Weighted clusters for the spin-3/2 Heisenberg model on the three-dimensional Lieb lattice

Spins 3/2 sit on the infinite three-dimensional Lieb lattice (a simple cubic lattice with an extra site on every bond). Its 3D cell has four sites (A, B1 to B3), and B1(0,1,0) is B1 shifted by (0,1,0) cells. Each cell's six bonds are equivalent, with J = 1: A–B1, A–B1(0,1,0), A–B2, A–B2(0,0,1), A–B3, A–B3(−1,0,0).
H = Σ J Sᵢ·Sⱼ counts each bond once, with ħ = 1. Bound the ground-state energy per site, e.

Bounds are rounded outwards (lower ones down, upper ones up), and a tiny safety margin can shift even round values. Gaps and percentages come from the printed numbers.

Let c be the mean of ⟨S·S⟩ over the bonds. Then e = 1.5 c. Adding angular momenta shows 6c ≥ −15 on a six-arm star (A, B1, B2, B3, B1(0,1,0), B2(0,0,1), B3(−1,0,0)). Multiplying by 0.25 gives e ≥ −3.7500.

Any state bounds e from above. These repeat a unit along the given cell vectors, perhaps with commuting or disjoint gates on top, so that interval arithmetic can evaluate them on the infinite lattice.
optimized unit | repeated by | e ≤
four unentangled spins | (1,0,0) (0,1,0) (0,0,1) | −3.375 + 10⁻⁶
four spins with 6 commuting gates exp(−iθSᶻSᶻ), one a bond, in local axes | (1,0,0) (0,1,0) (0,0,1) | −3.6677
one 8-site cluster | (1,0,0) (0,1,0) (0,0,2) | −3.5593
one 8-site cluster joined by two 2-site gates | (1,0,0) (0,1,0) (0,0,2) | −3.6149

For Anderson's cluster bound, spread one cell's total coupling, 6 for c, over the matching terms in a cluster, to make an operator W. Averaged over its symmetry copies, ⟨W⟩ = 4e in the ground state, so e ≥ λ/4 for its lowest eigenvalue λ. The weights can be tuned, and other terms added with weights that cancel over equivalent places, since neither changes that average. These are five of 12 clusters tried with tuned weights, each the best trade-off of bound and simplicity in its size range, except III, picked as a weaker contrast:
I, B1 with its two neighbours: B1, A, A(0,−1,0)
II, A with four of its six neighbours: A, B2, B3, B2(0,0,1), B3(−1,0,0)
III, B1 with its two neighbours and two further sites: B1, A, A(0,−1,0), B1(0,1,0), B1(0,−1,0)
IV, A with five of its six neighbours: A, B1, B2, B3, B2(0,0,1), B3(−1,0,0)
V, A with its six neighbours: A, B1, B2, B3, B1(0,1,0), B2(0,0,1), B3(−1,0,0)

The table has certified lower bounds on e, with the number of free weights in brackets. The gap is from a row's best bound to the best trial state's energy, relative to that energy's magnitude, 3.6677.
cluster | sites | bonds | equal weights | tuned weights | added pair terms | added four-site terms | gap | seconds
I | 3 | 2 | −4.5001 | none free | none free | not run | 23% | <0.1
II | 5 | 4 | −3.9376 | none free | none free | none free | 7.4% | <0.1
III | 5 | 4 | −4.3944 | −4.3485 (1) | −4.3483 (2) | none free | 19% | 0.1
IV | 6 | 5 | −3.8251 | −3.8251 (1) | −3.8251 (4) | −3.8251 (7) | 4.3% | 0.2
V | 7 | 6 | −3.7501 | none free | none free | not run | 2.2% | 0.2

Number the sites of V from 1 to 7. Equal weights put 1 for c on 1–2, 1–3, 1–4, 1–5, 1–6, 1–7. For total Sᶻ = 11/2, 13/2, 15/2, 17/2, 19/2, W's lowest levels are −15.0000, −15.0000, −15.0000, −6.5000, 3.0000, and no other sector goes below the least of them. Interval Cholesky factorization proves W ≥ −15.0001, so e ≥ −3.7501.

No cluster here improves on the −3.7500 worked out above. So −3.7500 ≤ e ≤ −3.6677, which is 0.2927 to 0.3750 below the unentangled state's −3.375. Quantum Monte Carlo on 864 sites at temperature 1/20 gives an uncertified −3.7031 ± 0.0008, 57% of the way from the lower bound to the upper.